Raising a lower bound one Pauli string at a time: 10 electrons in 8 orbitals of the molecule N=C(N)SN with its C–N3 bond stretched to 2.20 Å

The molecule CH₅N₃S (SMILES N=C(N)SN, with its heavy atoms numbered from the left), with its C–N3 bond stretched from 1.35 to 2.20 Å. Bond lengths in Å: N1–C 1.25; C–S 1.82; N3–H8 1.01. We keep 10 electrons in 8 localized RHF/6-31G* orbitals, and freeze the other 38. Filled in the mean field: 1 = σ(N3–H8), 2 = σ(C–S), 3 = sp(S), 4 = sp(N3), 5 = π(N1–C). Empty: 6 = π*(N1–C), 7 = σ*(C–S), 8 = σ*(N3–H8).

We keep only the states in which each of the orbital pairs (1, 8), (2, 7) and (5, 6) holds one up and one down electron. Orbitals 3 and 4 stay full. Each electron is then a qubit, which is 0 in the first orbital of its pair and 1 in the second. Qubits 1, 2 and 3 are the pairs' up electrons, and 4, 5 and 6 their down electrons. Leaving out states can only raise the energy, so a lower bound for these qubits is not one for the whole active space. In Pauli strings, with rounded coefficients in millihartree and without its constant or any very small terms, H is defined as the average of this sum and its image under the exchange of qubits 1 ↔ 4, 2 ↔ 5 and 3 ↔ 6:
−44 X1 − 990 Z1 + 3 X2 − 727 Z2 − 11 X3 − 369 Z3 + 6 X1X2 + 2 Z1X2 − 12 X1X3 − 4 X1Z3 − 2 Z1X3 + 163 X1X4 + 54 X1Z4 + 20 Z1Z4 + 6 X1X5 + 2 Z1X5 − 12 X1X6 − 5 X1Z6 − 2 Z1X6 − 49 X2X3 − 9 X2Z3 + 2 Y2Y3 − 13 Z2X3 − 4 Z2Z3 + 124 X2X5 + 24 X2Z5 + 17 Z2Z5 − 80 X2X6 − 22 X2Z6 − 21 Z2X6 − 4 Z2Z6 + 148 X3X6 + 49 X3Z6 + 11 Z3Z6

E₀ is the lowest eigenvalue of this H. Its energy is linear in the moments, the expectation values of Pauli strings. As H is real, we can take the state to be real, so that strings with an odd number of Y's have moment zero. We also average the state over the exchange, so that a string and its image have the same moment. Minimizing ⟨H⟩ over all values of the moments that meet a chosen set of necessary conditions is a semidefinite program, and gives a lower bound (the moment or sum-of-squares hierarchy, or bootstrap).

The conditions that we impose are:
- Box bounds: every moment is within ±1.
- The square O†O has ⟨O†O⟩ ≥ 0 for every real combination O of the operators in a chosen basis, so that their moment matrix ⟨A†B⟩ is positive semidefinite. The basis can hold 1 and any string on one or two qubits, times i if it has an odd number of Y's. Products follow from X² = Y² = Z² = 1, XY = iZ, YZ = iX and ZX = iY. A moment enters the program when it first appears in H or in a condition, so a larger basis can bring new unknowns. So we test a candidate on the known part of its matrix, leaving out the operators whose products with it are new moments.

This H is small enough to diagonalize, so we do that first. To make a trial state, we take the main kets of the exact lowest state, and optimize and round their amplitudes. This trial state, which we don't normalize, gives an upper bound. Its kets give the qubits in order, with Z = 1 on 0 and Z = −1 on 1.
ψ = 100|000000⟩ − 19|001001⟩ − 8|100100⟩ − 8|010010⟩ + 3|001010⟩ + 3|010001⟩ + 2|101101⟩ + 2|011011⟩ + |110110⟩
Its energy is U ≈ −2099.614, and its correlation energy, counted from its first ket, is 54. By the gap we mean U minus the lower bound, and by a gain or loss a rise or fall of the lower bound. We also use E₀ to judge our progress and decide when to stop.

We start with these operators in the basis:
Basis: 1, X1, Z1, Z2, Z3, X4, Z4, Z5, Z6, X1X4, X1Z4, Z1X4, X2X3, X2X5, X2X6, X3X5, X3X6, X3Z6, Z3X6, X5X6
The bound is then −2230.2.

At each step we look for single operators or small groups that would rule out the current minimizer, and shortlist them, mainly by cheap estimates that use ψ. We try each candidate by solving again, and keep the one that raises the bound most per operator. Those that we show or work through are picked afterwards: the winner, and a sample that favours large gains and violations. Choices are made before rounding, and ties or very near ties are broken arbitrarily. Gains, losses and computed bounds follow from the rounded gaps, so a very small gain or loss shows as zero. Moments, matrix entries, weights and other diagnostics are each rounded from unrounded values, so they can disagree in the last digits, or show as zero when small. Numbers are computed in floating point unless they are called proved. Proved bounds are rounded outwards, and the windows between them come from the printed numbers, as do percentages. By the minimizer we mean the optimal moments, taken near their analytic centre if they aren't unique.

The dual solution is a certificate: it writes ⟨H⟩ as the bound plus nonnegative terms, such as weighted squares. A term's slack is its value in ψ, so the slacks add up to the gap and show where the bound, or ψ, falls short. In a tight certificate, an operator's square can therefore have a large weight only if the operator nearly annihilates ψ. A certificate's split into squares isn't unique, so squares that we quote in different places can come from different splits.

Step 1. The gap is 130.6. We try 29 candidates, and show 10.
Terms with most slack, taking at most one from each block: 24(1 + ⟨X2Z5⟩) has 24; 21(1 − ⟨Z2X6⟩) has 21.
(a) The minimizer has ⟨X2⟩ = −1 (0.00 in ψ; coefficient 3 in ⟨H⟩, counting every term with this moment), ⟨X2Z6⟩ = 0.86 (0.00 in ψ; coefficient −22 in ⟨H⟩) and ⟨Z3⟩ = 0.93. For O = X3 + X2X3 − X3Z6,
⟨O†O⟩ = 3 + 2⟨X2⟩ − 2⟨Z3⟩ − 2⟨X2Z6⟩ = 3.00 − 2.00 − 1.86 − 1.72 = −2.58, against 1.1 in ψ.
Adding X3 would bring in 5 new moments, and constrain ⟨Z2X6⟩, ⟨Z2X3⟩, ⟨X1X3⟩, ⟨X1X6⟩ and 3 more, whose box-bound terms have slack 21 + 13 + 12 + 12 + 7 = 65. It gains 55.4.
(b) The minimizer has ⟨X2Z5⟩ = −1 (0.00 in ψ; coefficient 24 in ⟨H⟩) and ⟨Z2Z3⟩ = 0.93. For O = Z2X6 − Z3X6 + X5X6,
⟨O†O⟩ = 3 − 2⟨Z2Z3⟩ + 2⟨X2Z5⟩ − 2⟨X2Z6⟩ = 3.00 − 1.86 − 2.00 − 1.72 = −2.58, against 1.2 in ψ.
Adding Z2X6 would bring in 9 new moments, and constrain ⟨X2Z5⟩, ⟨Z2X6⟩ and ⟨Z2X3⟩, whose box-bound terms have slack 24 + 21 + 13 = 58. It gains 67.8.
Gains from other candidates: X2 → 47.3; X6 → 55.4; iY6 and Z2Z6 → 37.0; X1X3 → 34.8; X1X3, X3X4 and X3Z5 → 107.2; X1X6 → 34.7; X1X6, Z2X6 and X4X6 → 107.2; iY2Z5 → 23.5.
We keep Z2X6. To see why Z2X6 and Z3X6 go together, note that Z2X6|000000⟩ = Z3X6|000000⟩. So this ket of ψ is annihilated by Z2X6 − Z3X6. Its square averages to 0.17 in ψ, against 1.0 for Z2X6 alone. The new certificate has Z2X6 in the square of Z2X6 − 0.91 Z3X6 + 0.71 Z6 − 0.47 + …, with weight 22, and its cross terms with Z2X6 supply all of the coefficient −21 of ⟨Z2X6⟩ in ⟨H⟩.

Step 2. The gap is 62.8. We try 29 candidates, and show 9.
Terms with most slack: 12(1 − ⟨X1X3⟩) has 12; 12(1 − ⟨X1X6⟩) has 12.
(a) The minimizer has ⟨X1X5⟩ = −1 (0.00 in ψ; coefficient 6 in ⟨H⟩), ⟨Z1X6⟩ = 1 (0.00 in ψ; coefficient −2 in ⟨H⟩), ⟨X1X2⟩ = −1 (0.00 in ψ; coefficient 6 in ⟨H⟩), ⟨X2X5⟩ = −0.17, ⟨X1X2X3Z4⟩ = 0.23 and ⟨Z1X2X4X6⟩ = 0.38. For O = X4X6 − 0.7 Z1X4 + 0.7 X2X6 + 0.6 X5X6,
⟨O†O⟩ = 2.34 − 1.4⟨Z1X6⟩ + 1.4⟨X1X5⟩ + 1.2⟨X1X2⟩ − 0.98⟨Z1X2X4X6⟩ − 0.84⟨X1X2X3Z4⟩ + 0.84⟨X2X5⟩ = 2.34 (diagonal) − 4.71 (cross terms) = −2.37, against 2.2 in ψ.
Adding X4X6 would bring in 6 new moments, and constrain ⟨X1X3⟩, ⟨X1X6⟩, ⟨X1X2⟩, ⟨X1X5⟩ and ⟨Z1X6⟩, whose box-bound terms have slack 12 + 12 + 6 + 6 + 2 = 38. It gains 34.4.
(b) The minimizer has ⟨X1X3⟩ = 1 (0.00 in ψ; coefficient −12 in ⟨H⟩), ⟨X1X6⟩ = 1 (0.00 in ψ; coefficient −12 in ⟨H⟩) and ⟨X3X6⟩ = −0.41. For O = X1X6 − 0.8 X3X6 − 0.8,
⟨O†O⟩ = 2.28 − 1.6⟨X1X3⟩ − 1.6⟨X1X6⟩ + 1.28⟨X3X6⟩ = 2.28 − 1.60 − 1.60 − 0.52 = −1.44, against 1.8 in ψ.
Adding X1X6 would bring in 6 new moments, and constrain ⟨X1X3⟩, ⟨X1X6⟩, ⟨X1X2⟩, ⟨X1X5⟩ and ⟨Z1X3⟩, whose box-bound terms have slack 12 + 12 + 6 + 6 + 2 = 38. It gains 34.2.
Gains from other candidates: X5 → 18.2; X6 → 22.0; X1X2 → 24.1; Z1X2 → 14.1; X1X3 → 31.7; iX1Y3 → 12.9; X2X4 → 24.1.
We keep X4X6.

Step 3. The gap is 28.44. We try 29 candidates, and show 12.
Terms with most slack: the square of Z6 + 0.7 Z2X6 − 0.65 Z3X6 − 0.5 + … with weight 36 has 12; 3.0(1 + ⟨X2⟩) has 3.0.
(a) The minimizer has ⟨X2⟩ = −1 (0.00 in ψ; coefficient 3 in ⟨H⟩) and ⟨X2X5⟩ = −0.18. For O = X5 + 0.8 X2X5 + 0.8,
⟨O†O⟩ = 2.28 + 3.2⟨X2⟩ + 1.28⟨X2X5⟩ = 2.28 − 3.20 − 0.23 = −1.15, against 2.1 in ψ.
Adding X5 would bring in 5 new moments. It gains 10.43.
(b) The minimizer has ⟨Z1X2⟩ = −1 (0.00 in ψ; coefficient 2 in ⟨H⟩), ⟨Z1X3⟩ = 1 (0.00 in ψ; coefficient −2 in ⟨H⟩), ⟨Z1X5⟩ = −1 (0.00 in ψ; coefficient 2 in ⟨H⟩), ⟨X2X3⟩ = −0.03 and ⟨X2X6⟩ = 0.06. For O = Z4X6 + 0.6 X2X6 + 0.6 X5X6 − 0.6,
⟨O†O⟩ = 2.08 + 1.2⟨Z1X5⟩ + 1.2⟨Z1X2⟩ − 1.2⟨Z1X3⟩ + 0.72⟨X2X5⟩ − 0.72⟨X2X6⟩ − 0.72⟨X2X3⟩ = 2.08 (diagonal) − 3.75 (cross terms) = −1.67, against 1.9 in ψ.
Adding Z4X6 would bring in 6 new moments. It gains 5.25.
Gains from other candidates: X2 → 10.46; iY5 → 4.01; X6 → 6.26; Y2Y3 → 2.16; iY2Z3 and Z2Z3 → 5.45; X2Z4 → 7.87; X3Z4 → 4.75; Z4X5 → 7.90; iZ4Y5 and iZ4Y6 → 4.03; iY5X6 → 12.46.
We keep iY5X6. Note that iY5X6|000000⟩ = −X5X6|000000⟩. So this ket of ψ is annihilated by iY5X6 + X5X6. Its square averages to 0.030 in ψ, against 1.0 for iY5X6 alone. The new certificate has iY5X6 in the square of X5X6 + 0.98 iY5X6 + 0.17 X2X6 + 0.08 Z2X6 + …, with weight 144.

Step 4. The gap is 15.98. We try 29 candidates, and show 7.
Terms with most slack: the square of Z6 − 0.61 Z4 − 0.43 X3X6 − 0.47 + … with weight 127 has 4.7; 3.0(1 + ⟨X2⟩) has 3.0; 2.0(1 + ⟨Z1X2⟩) has 2.0.
(a) The minimizer has ⟨Z1X2⟩ = −1 (0.00 in ψ; coefficient 2 in ⟨H⟩), ⟨Z1X5⟩ = −1 (0.00 in ψ; coefficient 2 in ⟨H⟩) and ⟨X2X5⟩ = −0.16. For O = Z4X6 + 0.7 X2X6 + 0.7 X5X6,
⟨O†O⟩ = 1.98 + 1.4⟨Z1X5⟩ + 1.4⟨Z1X2⟩ + 0.98⟨X2X5⟩ = 1.98 − 1.40 − 1.40 − 0.16 = −0.98, against 1.8 in ψ.
Adding Z4X6 would bring in 6 new moments, and constrain ⟨Z1X2⟩, ⟨Z1X3⟩ and ⟨Z1X5⟩, whose box-bound terms have slack 2.0 + 2.0 + 2.0 = 6.0. It gains 6.20.
(b) The minimizer has ⟨X2⟩ = −1 (0.00 in ψ; coefficient 3 in ⟨H⟩), ⟨Z1X3⟩ = 1 (0.00 in ψ; coefficient −2 in ⟨H⟩), ⟨X2X6⟩ = 0.04, ⟨Z1X2X3⟩ = 0.02 and ⟨Z1X2X5⟩ = −0.19. For O = Z1X2 + 0.6 Z1 − 0.6 X2X3 + 0.6 X2X5,
⟨O†O⟩ = 2.08 + 1.2⟨X2⟩ − 1.2⟨Z1X3⟩ + 1.2⟨Z1X5⟩ − 0.72⟨Z1X2X3⟩ + 0.72⟨Z1X2X5⟩ − 0.72⟨X2X6⟩ = 2.08 (diagonal) − 3.78 (cross terms) = −1.70, against 1.9 in ψ.
Adding Z1X2 would bring in 10 new moments, and constrain ⟨X2⟩, ⟨Z1X2⟩, ⟨Z1X3⟩ and ⟨Z1X5⟩, whose box-bound terms have slack 3.0 + 2.0 + 2.0 + 2.0 = 9.0. It gains 7.54.
Gains from other candidates: X5 → 6.64; X6 → 5.45; X1X6 → 5.40; X2Z4 → 7.24; X3Z4 → 5.05.
We keep Z1X2.

If a square averages to −v at the minimizer, forcing it up to zero should raise the bound by about kv²/2, where k is its stiffness. A new operator often gains more than that, since it allows other squares too. One extra solve gives the stiffness of every square: 1/k = gᵀ(∇²Φ)⁻¹g, where g is the gradient of that average with respect to the independent moments, and Φ = −μ Σ log det is the interior-point solver's barrier, summed over the blocks and scalar inequalities, at the central path's point with μ = gap/200. These estimates can be a poor guide, so we leave them out at steps where box bounds account for much of the gap, and out of a step's table, or its set of worked examples, if that has an estimate far above the gap.

Step 5. The gap is 8.44. We try 30 candidates, and show 8.
(a) The minimizer has ⟨Z1X5⟩ = −0.57 (0.00 in ψ; coefficient 2 in ⟨H⟩), ⟨X1X6⟩ = 0.61 (0.00 in ψ; coefficient −12 in ⟨H⟩), ⟨X1X2Z4X6⟩ = 0.42 (0.00 in ψ; coefficient 0 in ⟨H⟩), ⟨Z1Z6⟩ = 0.95, ⟨X2Z3⟩ = 0.25 and ⟨X1Z3Z4X6⟩ = 0.11. For O = Z1X3 + 0.7 X3X5 − 0.7 X3Z6 − 0.6 Z1X4,
⟨O†O⟩ = 2.34 + 1.4⟨Z1X5⟩ − 1.4⟨Z1Z6⟩ − 1.2⟨X1X6⟩ − 0.98⟨X2Z3⟩ − 0.84⟨X1X2Z4X6⟩ + 0.84⟨X1Z3Z4X6⟩ = 2.34 (diagonal) − 3.37 (cross terms) = −1.03, against 1.1 in ψ.
Adding Z1X3 would bring in 5 new moments, and give the enlarged matrix the lowest eigenvalue −0.81, whose eigenvector's square has stiffness 10, which suggests a gain of 3.3. It gains 3.58.
(b) The minimizer has ⟨Z1X3⟩ = 0.72 (0.00 in ψ; coefficient −2 in ⟨H⟩), ⟨Z1Z2⟩ = 0.97 and ⟨Z2X3⟩ = −0.06. For O = Z4X5 + 0.8 iY5 − 0.6 X5X6,
⟨O†O⟩ = 2 − 1.6⟨Z1Z2⟩ − 1.2⟨Z1X3⟩ + 0.96⟨Z2X3⟩ = 2.00 − 1.55 − 0.86 − 0.06 = −0.47, against 0.44 in ψ.
Adding iY5 and Z4X5 would bring in the new moments ⟨Z1Z2X3⟩, ⟨Z1X2X3Z5⟩ and ⟨Z1X2Z4X5⟩, and give eigenvalue −0.39 and stiffness 43, so we expect 3.3. They gain 1.67, and separately they gain 0.34 and 0.03.
Gains from other candidates: X3 → 1.77; X1X6, X3Z4 and iX3Y6 → 6.59; X2Z3 → 1.46; X3X4 → 3.00; Z4X5 → 0.03; Z4X6 → 2.79.
We keep Z1X3.

Step 6. The gap is 4.86. We try 30 candidates, and show 9.
(a) The minimizer has ⟨X1X2Z4X5⟩ = 0.56 (0.00 in ψ; coefficient 0 in ⟨H⟩), ⟨X1Z2Z4X6⟩ = 0.38 (0.00 in ψ; coefficient 0 in ⟨H⟩) and ⟨Z1Z4⟩ = 1.00. For O = X1Z4 + 0.8 iY1 − 0.5 X2X5 − 0.3 Z2X6,
⟨O†O⟩ = 1.98 − 1.6⟨Z1Z4⟩ − ⟨X1X2Z4X5⟩ − 0.6⟨X1Z2Z4X6⟩ = 1.98 − 1.60 − 0.56 − 0.23 = −0.41, against 0.38 in ψ.
Adding iY1 would bring in the new moment ⟨Y1Y5X6⟩, and give eigenvalue −0.49 and stiffness 2.5, so we expect 0.30. It gains 1.10.
(b) The minimizer has ⟨X1X6⟩ = 0.24 (0.00 in ψ; coefficient −12 in ⟨H⟩) and ⟨Z3Z6⟩ = 0.990. For O = Z3 − Z6 − 0.2 iY3X4,
⟨O†O⟩ = 2.04 − 2⟨Z3Z6⟩ − 0.4⟨X1X6⟩ = 2.040 − 1.980 − 0.096 = −0.036, against 0.047 in ψ.
Adding iY3X4 would bring in 6 new moments, and give eigenvalue −0.095 and stiffness 140, so we expect 0.63. It gains 0.99.
Gains from other candidates: iY3 → 1.61; iY4 → 2.45; iZ1Y3 → 1.11; iZ1Y4 → 2.58; iY3X6 → 1.97; iY4Z5 → 1.28; iZ4Y6 → 0.72.
We keep iZ1Y4. Note that iZ1Y4|000000⟩ = −Z1X4|000000⟩. So this ket of ψ is annihilated by iZ1Y4 + Z1X4. Its square averages to 0.026 in ψ, against 1.0 for iZ1Y4 alone. The new certificate has iZ1Y4 in the square of Z1X4 + 0.99 iZ1Y4 + 0.38 Z1 − 0.36 + …, with weight 182.

Step 7. The gap is 2.283. We try 30 candidates, and show 11.
Terms with most slack: the square of Z6 − 0.49 X3X6 + 0.45 X5X6 − 1.51 + … with weight 96 has 1.1.
(a) The minimizer has ⟨Z1Z2X3X6⟩ = −0.01 (−0.36 in ψ; coefficient 0 in ⟨H⟩), ⟨Z1X3X6⟩ = −0.47 (−0.36 in ψ; coefficient 0 in ⟨H⟩), ⟨Z2⟩ = 0.99 and ⟨Z1Z6⟩ = 0.87. For O = X6 + 0.8 Z1X3 − 0.8 Z2X6 − 0.6 X3Z6,
⟨O†O⟩ = 2.64 + 1.6⟨Z1X3X6⟩ − 1.6⟨Z2⟩ − 1.28⟨Z1Z2X3X6⟩ − 0.96⟨Z1Z6⟩ = 2.64 − 0.75 − 1.58 + 0.01 − 0.84 = −0.52, against 0.060 in ψ.
Adding X6 would bring in the new moments ⟨X2X3X5⟩ and ⟨X2X3X6⟩, and give eigenvalue −0.27 and stiffness 14, so we expect 0.51. It gains 0.744.
(b) The minimizer has ⟨Y3Y6⟩ = −0.03 (0.37 in ψ; coefficient 0 in ⟨H⟩), ⟨X3X6⟩ = −0.36 and ⟨Z3Z6⟩ = 0.99. For O = iY6 + 0.9 Z3X6 + 0.4 X3Z6,
⟨O†O⟩ = 1.97 − 1.8⟨Z3Z6⟩ + 0.8⟨X3X6⟩ + 0.72⟨Y3Y6⟩ = 1.970 − 1.782 − 0.288 − 0.022 = −0.122, against 0.15 in ψ.
Adding iY6 would bring in the new moment ⟨Y1Y3Z4⟩, and give eigenvalue −0.28 and stiffness 13, so we expect 0.51. It gains 0.719.
Gains from other candidates: X2 → 0.582; X3 → 0.674; iY3 → 0.633; X5 and iZ1Y5 → 0.697; X1X3, iY1X3 and X3X4 → 0.342; iY1X4 → 0.185; Z2X3 → 0.514; X2Z4 → 0.172; iX3Y6 → 0.650.
We keep X6. Note that X6|000000⟩ = Z3X6|000000⟩. So this ket of ψ is annihilated by X6 − Z3X6. Its square averages to 0.14 in ψ, against 1.0 for X6 alone. The new certificate has X6 in the square of iZ1Y4 − 0.82 Z4 − 0.48 X6 + 1.48 + …, with weight 7.1.

Step 8. The gap is 1.539. We try 30 candidates, and show 7.
Terms with most slack: the square of Z6 + 0.66 iZ1Y4 + 0.63 Z1X4 − 1.54 + … with weight 59 has 0.69.
add | lowest eigenvector of the enlarged matrix | eigenvalue −v | eigenvector's square in ψ | k | kv²/2 | gain
iY6 | 0.6 iY6 + 0.4 X5X6 + 0.4 iY5X6 + 0.3 X3Z6 + … | −0.13 | 0.027 | 32 | 0.27 | 0.376
X1X3, iY1X3, X4X5 | 0.7 X1X3 + 0.5 iY1X3 − 0.3 X4X6 − 0.2 X5X6 + … | −0.26 | 0.20 | 1.4 | 0.047 | 0.150
iX1Y4 | 0.7 X1X4 + 0.5 iX1Y4 − 0.3 X2X6 − 0.3 X3X5 + … | −0.29 | 0.21 | 0.77 | 0.032 | 0.145
iY1X4 | 0.7 X1X4 + 0.5 iY1X4 − 0.3 X3X5 − 0.3 X2X6 + … | −0.29 | 0.21 | 0.78 | 0.033 | 0.155
iX3Y6 | 0.6 X3X6 + 0.6 iX3Y6 − 0.4 X1X4 + 0.3 Z6 + … | −0.17 | 0.19 | 2.5 | 0.036 | 0.300
iX5Y6 | 0.6 iX5Y6 − 0.4 X3Z6 + 0.4 Z1X3 + 0.3 X3X5 + … | −0.10 | 0.040 | 38 | 0.19 | 0.262
iZ5Y6 | 0.5 iZ5Y6 + 0.4 iY5X6 + 0.4 X6 + 0.4 X3Z6 + … | −0.10 | 0.042 | 40 | 0.20 | 0.302
We keep iY6. Note that iY6|000000⟩ = −X6|000000⟩. So this ket of ψ is annihilated by iY6 + X6. Its square averages to 0.14 in ψ, against 1.0 for iY6 alone. The new certificate has iY6 in the square of Z6 − 0.57 X1 + 0.55 iY6 + 0.33 X6 − 0.87 + …, with weight 25.

With 8 operators added, the bound is −2100.777 and the gap is 1.163. We stop here, because little is left to gain in this way.

Putting every allowed operator into the basis would leave a gap of 0.845.

To see which of the first 7 choices still matter, we take each out of the final basis in turn:
operators | gain when added | loss if removed now
Z2X6 | 67.8 | 24.56
X4X6 | 34.4 | 6.04
iY5X6 | 12.46 | 9.33
Z1X2 | 7.54 | 3.94
Z1X3 | 3.58 | 0.949
iZ1Y4 | 2.58 | 1.217
X6 | 0.744 | 0.401

The sum-of-squares certificate for the conditions that we chose, rounded to rational numbers and verified in exact arithmetic, proves E₀ ≥ −2100.778. These are some of its main squares:
weight | operator | slack
331 | Z1X4 + 0.85 iZ1Y4 − 0.16 X4 + 0.12 Z1 + … | 0.18
269 | X5X6 + 0.98 iY5X6 + 0.17 X2X6 − 0.07 X3X6 + … | 0.24
92 | Z6 − 0.42 X3X6 + 0.2 X1 − 1.34 + … | 0.34
85 | X1 − 0.99 X1Z4 + 0.73 X4 + 0.56 iZ1Y4 + … | 0.09
70 | Z2 − 0.19 X2X5 + 0.12 Z5 − 0.99 + … | 0.05
56 | Z3 − 0.38 X3X6 − 0.33 Z1 − 0.93 + … | 0.21

With the trial state, we have proved −2100.778 ≤ E₀ ≤ −2099.614, a window of 1.164, or 2.2% of ψ's correlation energy. Our earlier diagonalization gave E₀ ≈ −2100.459, so the lower bound is off by 0.319 and the upper by 0.845.